Lower bounds from smaller clusters, for a biexciton with hole masses 1.5 and 1 and electron masses 10 and 1.5 in a plane

Four point charges move in a continuous plane, with H = Σ pᵢ²/2mᵢ + Σᵢ<ⱼ qᵢqⱼ/rᵢⱼ and ħ = 1. Particles 1 to 4 have charges −1, +1, −1, +1 and masses 10, 1.5, 1.5, 1. E is the bottom of the spectrum, at zero total momentum. Labels such as 12 name groups of particles. Bound E by splitting H.

Bounds are rounded outwards (lower ones down, upper ones up), with each ν in the sums over pairs rounded down. Gaps, and percentages of them, come from the printed numbers.

If H is split into pieces, E is at least the sum of their ground energies. An attraction −g/r with kinetic energy νk²/2, where the momentum k is conjugate to the separation, has the ground energy −2g²/ν. An isolated pair has ν = 1/mᵢ + 1/mⱼ:
attracting pairs | g | ν | energy alone
12 | 1 | 23/30 | −60/23
14 | 1 | 1.1 | −20/11
23 | 1 | 4/3 | −1.5
34 | 1 | 5/3 | −1.2

Drop the repulsions (13, 24) and divide each particle's kinetic energy equally among its attractions. Rounded down, the pairs get ν₁₂ = 0.3833; ν₁₄ = 0.55; ν₂₃ = 2/3; ν₃₄ = 5/6, so E ≥ −2[1/0.3833 + 1/0.55 + 1/(2/3) + 1/(5/6)] ≥ −14.255. Better, particle 1 gives 0.58 to 12 and 0.42 to 14; 2 gives 0.83 to 12 and 0.17 to 23; 3 gives 0.74 to 23 and 0.26 to 34; 4 gives 0.57 to 14 and 0.43 to 34. Then ν₁₂ = 0.6113; ν₁₄ = 0.612; ν₂₃ = 0.6066; ν₃₄ = 0.6033, and E ≥ −2[1/0.6113 + 1/0.612 + 1/0.6066 + 1/0.6033] ≥ −13.152.

At zero total momentum p₁ can be eliminated, and any combination Σcₙpₙ with cⱼ − cᵢ = 1 (and c₁ = 0) is conjugate to the separation of i and j. A semidefinite program picks
k₁₂ = p₂ + 0.362p₃ + 0.162p₄, ν₁₂ = 0.646
k₁₄ = 0.102p₂ + 0.273p₃ + p₄, ν₁₄ = 0.815
k₂₃ = −0.344p₂ + 0.656p₃ + 0.147p₄, ν₂₃ = 0.88
k₃₄ = −0.087p₂ − 0.497p₃ + 0.503p₄, ν₃₄ = 0.98
To three decimals, Σνk² is 0.766p₂² + 0.766p₃² + 1.099p₄² + 0.201p₂·p₃ + 0.201p₂·p₄ + 0.2p₃·p₄, and twice the kinetic energy is 0.767p₂² + 0.767p₃² + 1.1p₄² + 0.2p₂·p₃ + 0.2p₂·p₄ + 0.2p₃·p₄. Unrounded, the latter minus the former is positive semidefinite. So E ≥ −2[1/0.646 + 1/0.815 + 1/0.88 + 1/0.98] ≥ −9.864.

A triple can also keep part of a repulsion. Each takes a positive part of the kinetic form, which fixes its three ν (rounded here, with their shares of the isolated values; the rest of each is spent in triples that lack that pair). Its energy is at least inf (hφ)/φ for its Hamiltonian h and any φ > 0 (Barta). Here log φ is a polynomial of 255 terms in compactified distances, and Bernstein expansions verify the infimum. With optimized shares:
124: potential −0.53/r₁₂ − 0.66/r₁₄ + 0.71/r₂₄, with ν₁₂ = 0.3659 (48%), ν₁₄ = 0.5463 (50%), ν₂₄ = 0.4445 (27%). Its pair 14 alone would have −1.595, and the triple is above −1.6182.
123: potential −0.47/r₁₂ − 0.78/r₂₃ + 0.65/r₁₃, with ν₁₂ = 0.3887 (51%), ν₂₃ = 0.8878 (67%), ν₁₃ = 0.1947 (25%). Its pair 23 alone would have −1.371, and the triple is above −1.4930.
234: potential −0.22/r₂₃ − 0.4/r₃₄ + 0.29/r₂₄, with ν₂₃ = 0.2776 (21%), ν₃₄ = 0.5451 (33%), ν₂₄ = 0.0892 (5.4%). Its pair 34 alone would have −0.5870, and the triple is above −0.6511, by a smaller φ of 71 terms.
134: potential −0.34/r₁₄ − 0.6/r₃₄ + 0.35/r₁₃, with ν₁₄ = 0.4626 (42%), ν₃₄ = 0.8752 (53%), ν₁₃ = 0.1128 (15%). Its pair 34 alone would have −0.8227, and the triple is above −1.0822, by a smaller φ of 71 terms.
So E ≥ −1.6182 − 1.4930 − 0.6511 − 1.0822 ≥ −4.845.

From above, 200 correlated Gaussians give E ≤ −4.004, in ball arithmetic. Relative to that energy:
pieces | E ≥ | gap | seconds
pairs, equal shares | −14.255 | 256% | –
pairs, tuned shares | −13.152 | 228% | –
pairs, mixed momenta | −9.864 | 146% | 0.04
triples | −4.845 | 21% | 300
Thus −4.845 ≤ E ≤ −4.004, from the row for triples. Triples close 86% of the gap that pairs leave.

The rest is uncertified. The triples' own trial energies add up to −4.614, so up to about 27% of their gap comes from bounding them, and the rest from the splitting. With the repulsions dropped, the best triples would give about −9.38. In the Gaussian state the repulsion is 1.46 (13) and 1.48 (24), or 50% of the pairs' gap of 5.860. Each triple's mean in that state exceeds its bound. The last column is the loss, relative to |E|, of the best splitting without that triple and its copies.
triple | mean | excess, over all copies | loss without it
124 | −1.4083 | 0.2099 | 16%
123 | −1.3269 | 0.1661 | 21%
234 | −0.4387 | 0.2124 | 6.8%
134 | −0.8309 | 0.2513 | 8.0%

The relaxations' optimal ⟨1/r⟩, beside the Gaussian state's:
pairs | coupling | pairs' optimum | triples' optimum | Gaussians
12 | −1 | 6.19 | 4.1 | 4.48
13 | +1 | dropped | 1.4 | 1.46
14 | −1 | 4.91 | 2.8 | 2.26
23 | −1 | 4.55 | 2.5 | 1.98
24 | +1 | dropped | 1.1 | 1.48
34 | −1 | 4.08 | 2.4 | 2.23